Ground-state bootstrap of two coupled Kerr oscillators with one- and two-photon driving

Bosonic modes a and b have, with no cut-off on the number of quanta,
  H = a†²a² − 3a†a − 2(a†² + a²) + b†²b² − 4b†b − 0.25(b† + b) + 0.25a†b†ab − 2(a†b + b†a).
Bound its lowest eigenvalue E₀ on both sides.

Bounds, including derived ones, are rounded outwards (lower ones down, upper ones up). Widths and growth factors come from the printed numbers, and keep two significant digits.

Means are taken in a ground state, averaged over complex conjugation, so they are real. The equations of motion are
  [a, H] = 2a†a² + 0.25b†ab − 4a† − 3a − 2b
  [b, H] = 0.25a†ab + 2b†b² − 2a − 4b − 0.25
Stationarity, ⟨[O, H]⟩ = 0, gives
  O = a: 2⟨a†a²⟩ + 0.25⟨b†ab⟩ − 7⟨a⟩ − 2⟨b⟩ = 0
  O = b: 0.25⟨a†ab⟩ + 2⟨b†b²⟩ − 2⟨a⟩ − 4⟨b⟩ − 0.25 = 0
  O = a²: 4⟨a†a³⟩ + 0.5⟨b†a²b⟩ − 4⟨a²⟩ − 8⟨a†a⟩ − 4⟨ab⟩ − 4 = 0
  O = a†b: −1.75⟨a†b†a²⟩ + 1.75⟨b†²ab⟩ − 2⟨a†a⟩ + 4⟨ab⟩ − ⟨b†a⟩ + 2⟨b†b⟩ − 0.25⟨a⟩ = 0
  O = ab: 2.25⟨a†a²b⟩ + 2.25⟨b†ab²⟩ − 2⟨a²⟩ − 6.75⟨ab⟩ − 4⟨b†a⟩ − 2⟨b²⟩ − 0.25⟨a⟩ = 0
No operator lowers the ground energy, so ⟨O†[H, O]⟩ ≥ 0:
  O = a: −2⟨a†²a²⟩ − 0.25⟨a†b†ab⟩ + 4⟨a²⟩ + 3⟨a†a⟩ + 2⟨b†a⟩ ≥ 0
  O = a†: 2⟨a†²a²⟩ + 0.25⟨a†b†ab⟩ − 4⟨a²⟩ + ⟨a†a⟩ − 2⟨b†a⟩ + 0.25⟨b†b⟩ − 3 ≥ 0
  O = b: −0.25⟨a†b†ab⟩ − 2⟨b†²b²⟩ + 2⟨b†a⟩ + 4⟨b†b⟩ + 0.25⟨b⟩ ≥ 0
  O = b†: 0.25⟨a†b†ab⟩ + 2⟨b†²b²⟩ + 0.25⟨a†a⟩ − 2⟨b†a⟩ − 0.25⟨b⟩ − 4 ≥ 0
  O = a†a: 8⟨a²⟩ + 2⟨b†a⟩ ≥ 0
  O = a†b: 1.75⟨a†²b†a²b⟩ − 1.75⟨a†b†²ab²⟩ + 2⟨a†b†a²⟩ − 4⟨b†a²b⟩ + 4.5⟨a†b†ab⟩ − 2⟨b†²ab⟩ − 1.75⟨b†²b²⟩ + 0.25⟨a†ab⟩ + 2⟨b†a⟩ + ⟨b†b⟩ + 0.25⟨b⟩ ≥ 0

By themselves, squares O†O with O above degree 2 add nothing, since their leading terms can't cancel. They count in the rows that impose both ⟨O†O⟩ ≥ 0 and ⟨O†[H, O]⟩ ≥ 0. The table has the least and greatest ⟨H⟩ that the constraints allow, for all O up to a degree, from exactly checked semidefinite duals. The width between them is relative to 1.69, the best upper bound's gain over the best coherent state, whose energy is about −26.784.

constraints | free moments | lower | upper | width | seconds
squares only | 37 | −28.562 | none | — | 0.04
both, degree 2 | 51 | −28.548 | −10.03 | 11 | 0.1
both, degree 3 | 120 | −28.470085 | −26.48 | 1.2 | 2
both, degree 4 | 228 | −28.47003139 | −26.81 | 0.98 | 30

A trial state with 30 oscillator states a mode gives E₀ ≤ −28.47003136. With constraints left out at degree 3, each bound's distance from the opposite end of the best interval, [−28.47003139, −28.47003136], grows by the factor in brackets:

restriction | lower | upper
O above degree 2 only annihilates | −28.511 (×760) | −15.89 (×6.3)
O above degree 2 has at most one creation operator | −28.485 (×280) | −21.63 (×3.4)
no O above degree 2 mixes modes | −28.485 (×280) | −18.00 (×5.3)
⟨O†[H, O]⟩ ≥ 0 only to degree 2, stationarity kept | −28.47092 (×17) | −25.03 (×1.7)
⟨O†O⟩ only to degree 2 | −28.490 (×370) | −23.55 (×2.5)

With ⟨H⟩ at most the trial state's energy, the constraints bound other means, beside uncertified values.

mean of | certified at degree 3 | an optimum with squares only
a†a | [4.09562, 4.09576] | 4.11
b†b | [3.07595, 3.07609] | 3.08
a†²a² | [15.58506, 15.58590] | 15.52
a† + a | [4.0220, 4.0236] | 3.79
a†² + a² | [7.73717, 7.73745] | 7.73
a†b + b†a | [6.89312, 6.89337] | 6.90
a†b† + ab | [6.51206, 6.51244] | 6.49
a†b†ab | [12.21703, 12.21788] | 12.21

The best coherent state, rounded to a = 2 and b = 1.7, gives E₀ ≤ −26.767. The ratio ⟨a†²a²⟩/⟨a†a⟩² is in [0.9290, 0.9292], so the number distribution is narrower than Poisson's. The variance of a + a† is in [0.739, 0.753], below the vacuum's 1. The covariance of a†a and b†b is negative, in [−0.3819, −0.3800].